The transverse-field Ising model on a polyhedron of 20 triangles and 2 pentagons, at Γ = 1.5

With Pauli matrices on 15 sites, H = C − Γ Σ Xᵢ and C = Σ J ZᵢZⱼ over 35 bonds:
J = −1 on the path 1–2–…–15, 1–5, 1–13, 1–14, 2–11, 2–13, 3–9, 3–11, 4–6, 4–9, 5–14, 6–8, 6–9, 6–14, 7–14, 7–15, 8–10, 9–11, 10–12, 11–13, 12–15, 13–15
Bound the lowest energy E₀.

Bounds are rounded outwards (lower ones down, upper ones up), and the values g(b) are rounded down before they are summed. Errors come from the printed bounds.

C is least, −35, in 2 configurations, such as all up. So −35 − 15×1.5 = −57.5 ≤ E₀ ≤ −35. Give each site half of its bonds' energy, of size at most ½Σ|J|. Xᵢ anticommutes with that, so E₀ ≥ −10×√(1.5² + 2²) − 5×√(1.5² + 3²) ≥ −41.771.

No off-diagonal element is positive, so E₀ ≥ min Hψ/ψ over configurations, for any ψ > 0 (Barta). Take ψ = r^(C/2) with r = 0.726. If flipping site i raises C by 2bᵢ, then Hψ/ψ = Σ g(bᵢ) with g(b) = −b/2 − 1.5×0.726ᵇ, which is at least −3.22 at b = 6, −2.417 at 4, −1.791 at 2, −1.5 at 0, −1.846 at −2, −3.4 at −4, −7.245 at −6. The worst configuration at each value of C:
C | configurations | down spins of the worst | Hψ/ψ
−35 | 2 | {} | 5g(6) + 10g(4) ≥ −40.27
−27 | 20 | {1} | 3g(6) + 9g(4) + 2g(2) + g(−4) ≥ −38.395
−23 | 30 | {6} | 2g(6) + 8g(4) + 4g(2) + g(−6) ≥ −40.185
−19 | 150 | {5,7} | 3g(6) + 4g(4) + 6g(2) + 2g(−4) ≥ −36.874
−15 | 624 | {1,6} | g(6) + 6g(4) + 5g(2) + g(0) + g(−4) + g(−6) ≥ −38.822
−11 | 1640 | {6,11} | 4g(4) + 9g(2) + 2g(−6) ≥ −40.277
−7 | 3660 | {5,7,9} | g(6) + 3g(4) + 5g(2) + 3g(0) + 2g(−4) + g(−6) ≥ −37.971
−3 | 6670 | {1,6,11} | g(4) + 9g(2) + 2g(0) + g(−4) + 2g(−6) ≥ −39.426
1 | 9120 | {2,5,7,9} | 2g(4) + 4g(2) + 5g(0) + 3g(−4) + g(−6) ≥ −36.943
5 | 7652 | {5,7,9,13} | 5g(2) + 6g(0) + 2g(−4) + 2g(−6) ≥ −39.245
9 | 2950 | {2,5,7,9,12} | 2g(2) + 8g(0) + 4g(−4) + g(−6) ≥ −36.427
13 | 250 | {3,5,6,7,10,13} | 6g(0) + 6g(−2) + 2g(−4) + g(−6) ≥ −34.121
So Barta's bound is E₀ ≥ −40.277.

The eigenvector certifies −38.76356 ≤ E₀ ≤ −38.76355. It has mean X ≈ 0.34, and weight ≈ 0.64 on the 2 minima of C. Optimized Barta and Rayleigh bounds, with sizes counted after symmetry, and errors from that upper end relative to the 3.76355 that it gains below −35:
  log ψ ∝ C (1 parameter): −40.267 (40%) and −38.199 (15%)
  a weight per bond (3 parameters): −39.732 (26%) and −38.200 (15%)
  + ZᵢZⱼ at distance 2 (8 parameters): −39.166 (11%) and −38.628 (3.6%)
  + all ZᵢZⱼ (10 parameters): −39.084 (8.5%) and −38.655 (2.9%)
  + any function of each bᵢ (16 parameters, 0.3 s): −38.787 (0.62%) and −38.7546 (0.24%)
Minimizing ⟨H⟩ subject only to ⟨O†O⟩ ≥ 0 needs no enumeration. It gives −39.149 (10%; 32 moments) with O spanned by 1 and single Paulis, −39.149 (10%; 87 moments) with bond ZZ too and −38.781 (0.46%; 693 moments, 3 s) with all bond strings.

The two simple lower bounds at other fields, each retuned:
Γ | anticommutation ≥ | r | Barta ≥ | E₀ ≤
0.25 | −35.21 | 0.53 | −35.23 | −35.10
1 | −38.18 | 0.673 | −37.52 | −36.66
3 | −57.27 | 0.8307 | −54.22 | −50.45
10 | −154.19 | 0.9483 | −152.24 | −150.96